A relativistic kinetic energy with a quadratic-plus-quartic potential in three dimensions

(a) A particle in three dimensions has H = √(p² + M²) + V with M = 0 and V = r⁴/2 − r²/4 (ħ = c = 1). Enclose its lowest energy E₀.
(b) As in (a), with V = r⁴/2 − r²/2.
(c) As in (a), with V = r⁴/2 − r².

Bounds are rounded outwards (lower ones down, upper ones up), and Kato's constant is rounded down. Gaps and percentages come from the rounded numbers as printed.

(a) As e^(−t|p|) preserves positivity, Barta's |p| ≥ (|p|φ)/φ holds for φ > 0. On the Poisson kernel b(b² + r²)^(−2), and on its integral over b, |p| acts as −∂/∂b.

Kato's inequality has the constant 2/π > 5/8 here, so |p| ≥ (5/8)/r. With U = V + (5/8)/r,
  r(U − 3/4) = r⁵/2 − r³/4 − 3r/4 + 5/8 = r(r − 5/6)²(r²/2 + 5r/6 + 19/24) + (20/27)(r − 9/10)² + 29r/864 + 1/40 ≥ 0
so E₀ ≥ 3/4 = 0.75.

φ = (1 + r²)^(−1) gives |p| ≥ 2/(1 + r²). With U = V + 2/(1 + r²),
  (r² + 1)(U − 29/24) = r⁶/2 + r⁴/4 − 35r²/24 + 19/24 = (r² − 5/6)²(r²/2 + 13/12) + 17/432 ≥ 0
so E₀ ≥ 29/24 > 1.208.

φ = (9/4 + r²)^(−2) gives |p| ≥ (9/2 − 2r²/3)/(9/4 + r²). With U = V + (9/2 − 2r²/3)/(9/4 + r²),
  (4r² + 9)(U − 809/576) = 2r⁶ + 7r⁴/2 − 1517r²/144 + 343/64 = (r² − 7/8)²(2r² + 7) + 53r²/288 ≥ 0
so E₀ ≥ 809/576 > 1.404.

Upper bound. The state ψ = e^(−a²r²/2) has ⟨H⟩ = 2a/√π + 15/(8a⁴) − 3/(8a²). That is least near a = 1.40, and a = 4/3 gives E₀ ≤ 8/(3√π) + 1215/2048 − 27/128 < 1.887.

So 1.404 ≤ E₀ ≤ 1.887, a gap of 26% of the height above M + min V (1.89). Numerically (uncertified) E₀ ≈ 1.8633. On the same scale the lower bounds 0.750, 1.208 and 1.404 miss it by 59%, 35% and 24%, and the upper by 1.3%.

(b) Kato's inequality has the constant 2/π > 5/8 here, so |p| ≥ (5/8)/r. With U = V + (5/8)/r,
  r(U − 9/16) = r⁵/2 − r³/2 − 9r/16 + 5/8 = r(r − 1)²(r²/2 + r + 1) + (r − 25/32)² + 15/1024 ≥ 0
so E₀ ≥ 9/16 > 0.562.

φ = (1 + r²)^(−1) gives |p| ≥ 2/(1 + r²). With U = V + 2/(1 + r²),
  (r² + 1)(U − 1) = r⁶/2 − 3r²/2 + 1 = (r² − 1)²(r²/2 + 1) ≥ 0
so E₀ ≥ 1.

φ = (9/4 + r²)^(−2) gives |p| ≥ (9/2 − 2r²/3)/(9/4 + r²). With U = V + (9/2 − 2r²/3)/(9/4 + r²),
  (4r² + 9)(U − 7/6) = 2r⁶ + 5r⁴/2 − 71r²/6 + 15/2 = 2r²(r² − 5/4)² + (15/2)(r² − 1)² + r²/24 ≥ 0
so E₀ ≥ 7/6 > 1.166.

Upper bound. The state ψ = e^(−a²r²/2) has ⟨H⟩ = 2a/√π + 15/(8a⁴) − 3/(4a²). That is least near a = 1.34, and a = 4/3 gives E₀ ≤ 8/(3√π) + 1215/2048 − 27/64 < 1.676.

So 1.166 ≤ E₀ ≤ 1.676, a gap of 29% of the height above M + min V (1.78). Numerically (uncertified) E₀ ≈ 1.6528. On the same scale the lower bounds 0.562, 1.000 and 1.166 miss it by 61%, 37% and 27%, and the upper by 1.3%.

(c) Kato's inequality has the constant 2/π > 5/8 here, so |p| ≥ (5/8)/r. With U = V + (5/8)/r,
  r(U − 1/20) = r⁵/2 − r³ − r/20 + 5/8 = r(r − 9/8)²(r²/2 + 9r/8 + 115/128) + (153/256)(r − 1)² + 337r/40960 + 7/256 ≥ 0
so E₀ ≥ 1/20 = 0.05.

φ = (1 + r²)^(−1) gives |p| ≥ 2/(1 + r²). With U = V + 2/(1 + r²),
  (r² + 1)(U − 3/8) = r⁶/2 − r⁴/2 − 11r²/8 + 13/8 = (1/2)r²(r² − 3/2)² + (r² − 5/4)² + 1/16 ≥ 0
so E₀ ≥ 3/8 > 0.37.

φ = (4 + r²)^(−2) gives |p| ≥ (6 − r²/2)/(4 + r²). With U = V + (6 − r²/2)/(4 + r²),
  (r² + 4)(U − 1/2) = r⁶/2 + r⁴ − 5r² + 4 = (r² − 4/3)²(r²/2 + 9/4) + r⁴/12 + r²/9 ≥ 0
so E₀ ≥ 1/2 = 0.5.

Upper bound. The state ψ = e^(−a²r²/2) has ⟨H⟩ = 2a/√π + 15/(8a⁴) − 3/(2a²). That is least near a = 1.22, and a = 5/4 gives E₀ ≤ 5/(2√π) + 96/125 − 24/25 = 5/(2√π) − 24/125 < 1.22.

So 0.50 ≤ E₀ ≤ 1.22, a gap of 44% of the height above M + min V (1.65). Numerically (uncertified) E₀ ≈ 1.153. On the same scale the lower bounds 0.05, 0.37 and 0.50 miss it by 67%, 47% and 40%, and the upper by 4.1%.